Second-order bounds on the inverse-distance sum at Be in H₂CBe

H₂CBe is planar (yz), with C–Be in that order along the twofold axis z. It has C–H = 1.10 Å, C–Be = 1.54 Å and ∠HCBe = 123°. Ĥ is the Coulomb Hamiltonian of 8 electrons (4 more are frozen) in 8 orbitals: 3a₁² 1b₂² 4a₁² 1b₁² of Hartree–Fock (RHF) in cc-pVDZ, and the lowest 4 of the 6 virtual combinations closest to the ANO-RCC-MB space. Its rounded integrals define a finite-basis problem, not the continuum one. Energies are in Eh, with totals counted from E(RHF) = −53.503 Eh. The Fock levels are 3a₁ −0.827 (54% on C), 1b₂ −0.507 (54% on C), 4a₁ −0.441 (61% on C), 1b₁ −0.249 (57% on C), 5a₁ −0.009 (96% on Be), 2b₂ 0.126 (95% on Be), 2b₁ 0.240 (57% on Be) and 6a₁ 0.523 (44% on C). Percentages are uncertified weights of orbitals on sets of like atoms and, below, of vectors in excitations i → a of the RHF determinant (only the largest are listed).

ψ is the lowest of 492 ¹A₁ states (in C₂v), and A is the inverse-distance sum at Be, Σ1/r over the active electrons, with r measured from the Be nucleus (in a₀⁻¹). Operators are projected on these states. Enclose ⟨A⟩ in ψ with a width quadratic in the error of the trial states φ: configuration interaction truncated by excitation rank. A sharp floor under the second level may be used. Bounds are rounded outwards. Widths are taken from the printed bounds; other table entries, intermediate steps and diagnostics use unrounded values.

As exceptions, shares of the width and ratios quoted in the text come from the printed numbers. The bound s on the sine of φ's angle to ψ is rounded up.

The one-electron matrix of A has the rounded eigenvalues 0.235, 0.264, 0.312, 0.352, 0.475, 0.485, 0.497, 0.58. Filling the unrounded ones from either end with 4 pairs gives A₋ = 2.32 ≤ A ≤ A₊ = 4.08. The second ¹A₁ level (78% 4a₁ → 5a₁), rounded down, is β = 0.092. A verified Cholesky factorization of Ĥ − β plus a rank-one term proves that only ψ lies below it (this step needs the whole matrix, and is not timed below). Let E and a be the means in φ, r = (Ĥ − E)φ, σ = ‖r‖ and f = (A − a)φ. By Temple and Eckart, the sine of φ's angle to ψ is at most s = σ/√(σ² + (β − E)²).

For x ⊥ φ, subtracting [Ĥ, |x⟩⟨φ| − |φ⟩⟨x|] from A leaves ⟨A⟩ unchanged since ψ is an eigenstate (the hypervirial theorem). In φ, the mean becomes a′ = a − 2⟨r, x⟩ and the spread ρ = ‖f − Kx‖, where K is Ĥ − E projected off φ. Splitting ψ along and across φ then puts ⟨A⟩ between a′ ∓ 2sρ + s²(A∓ − a′ ∓ 2σ‖x‖), and solving Kx ≈ f removes the term linear in s.

CISDTQ5 has E = −0.0538 and σ = 0.002118, so s = 0.002118/√(0.002118² + 0.1458²) ≈ 0.0146. It has a = 2.876986, ‖f‖ = 0.1574 and ⟨r, f⟩ = −4.04×10⁻⁷. On f, K has mean 0.57607 and root mean square 0.60392, so the best multiple is x = (0.57607/0.60392²) f = 1.58 f, with ρ = 0.1574×√(1 − (0.57607/0.60392)²) ≈ 0.047. With x minimizing ρ among m vectors f, Kf, …:
m | ms | ρ | ‖x‖ | a′ | 2sρ | lower | upper
0 | – | 0.157 | 0 | 2.876986 | 0.00458 | 2.8722 | 2.8819
1 | 1 | 0.0473 | 0.249 | 2.876988 | 0.00137 | 2.8754 | 2.8787
2 | 3 | 0.0263 | 0.281 | 2.876991 | 0.000765 | 2.8761 | 2.8781
4 | 5 | 0.0122 | 0.304 | 2.876988 | 0.000355 | 2.8765 | 2.8776
8 | 7 | 0.00368 | 0.314 | 2.876990 | 0.000107 | 2.87676 | 2.87736
16 | 10 | 0.000253 | 0.317 | 2.876990 | 7.34×10⁻⁶ | 2.87686 | 2.87726
32 | 15 | 1.10×10⁻⁶ | 0.317 | 2.876990 | 3.19×10⁻⁸ | 2.87687 | 2.87725

At m = 16 the bounds are 2.876990 − 7.34×10⁻⁶ − 0.000211×(0.557 + 0.0013) and 2.876990 + 7.34×10⁻⁶ + 0.000211×(1.203 + 0.0013). The two terms in ρ are then 3.7% of the width, against 94% at m = 0. The last x is 33% 1b₁ → 2b₁, 24% 4a₁ → 6a₁ and 15% 1b₂ → 2b₂, and its largest contributions to a′ − a are 8.7×10⁻⁷ (3a₁² 4a₁² 1b₁² → 5a₁² 2b₁² 6a₁²), 8.1×10⁻⁷ (3a₁² 1b₂ 4a₁ 1b₁² → 5a₁ 2b₂ 2b₁² 6a₁²) and 6.4×10⁻⁷ (1b₂² 4a₁² 1b₁² → 2b₂² 2b₁² 6a₁²).

Diagonalization gives 2.876990, from which these errors are counted. Each row uses the first m within 15% of its best width (before clipping to A's range), and the last column divides its width by 0.0100, the distance from RHF's 2.8670 to the uncertified true 2.8770 (A₋ or A₊ marks a bound no better than that):
φ | dimension | σ | s | error of a | of the last a′ | width at m = 0 | m used | lower | upper | relative width
RHF | 1 | 0.219 | 0.922 | −0.010 | 0.0083 | 1.8 | 1 | A₋ | A₊ | 180
CISD | 51 | 0.0682 | 0.431 | 0.0017 | −8.2×10⁻⁵ | 0.61 | 4 | 2.74 | 3.13 | 39
CISDT | 159 | 0.0515 | 0.336 | −0.0012 | 8.4×10⁻⁵ | 0.42 | 4 | 2.79 | 3.03 | 24
CISDTQ | 333 | 0.0132 | 0.0905 | 6.2×10⁻⁵ | −4.5×10⁻⁶ | 0.073 | 8 | 2.871 | 2.888 | 1.7
CISDTQ5 | 441 | 0.00212 | 0.0146 | −3.9×10⁻⁶ | −8.4×10⁻⁸ | 0.0097 | 16 | 2.87686 | 2.87726 | 0.040
CISDTQ56 | 485 | 0.000634 | 0.00435 | −1.3×10⁻⁷ | <10⁻⁸ | 0.0028 | 16 | 2.876977 | 2.877016 | 0.0039

From CISD to CISDTQ56, s falls 99-fold, the plain width 220-fold and the corrected one 10000-fold. The RHF value, 2.86696296, is first excluded by CISDTQ, and CISDTQ56 proves that correlation in this space raises ⟨A⟩ by 0.010014 to 0.010054 a₀⁻¹. Of the uncertified shift, 0.0100, changes of occupation (chiefly 4a₁ −0.052, 1b₁ −0.095, 5a₁ +0.050, 2b₁ +0.088 and 6a₁ +0.015) supply 0.0081. The other 0.0019 is off-diagonal, A_pq times the density matrix, with its largest terms from 4a₁–5a₁ (2×0.0360×0.142 ≈ 0.010), 1b₁–2b₁ (2×0.0773×(−0.0302) ≈ −0.0047) and 3a₁–4a₁ (2×0.129×(−0.0115) ≈ −0.0030).

Changing C–Be from 1.54 Å, with new orbitals, CISDTQ56 gives:
C–Be | RHF | range | s | m | ρ | a′ | lower | upper
1.30 Å | 3.249 | [2.53, 4.23] | 0.0043 | 16 | 0.00020 | 3.253095 | 3.253079 | 3.253115
1.80 Å | 2.567 | [2.11, 4.03] | 0.0048 | 32 | 6.9×10⁻⁶ | 2.585450 | 2.585438 | 2.585483
2.10 Å | 2.325 | [1.87, 4.02] | 0.0077 | 32 | 6.4×10⁻⁵ | 2.35533 | 2.35529 | 2.35543
2.50 Å | 2.143 | [1.6, 4] | 0.0060 | 32 | 0.00025 | 2.269238 | 2.269211 | 2.269303

So ⟨A⟩ falls at each step from 1.30 Å to 2.50 Å.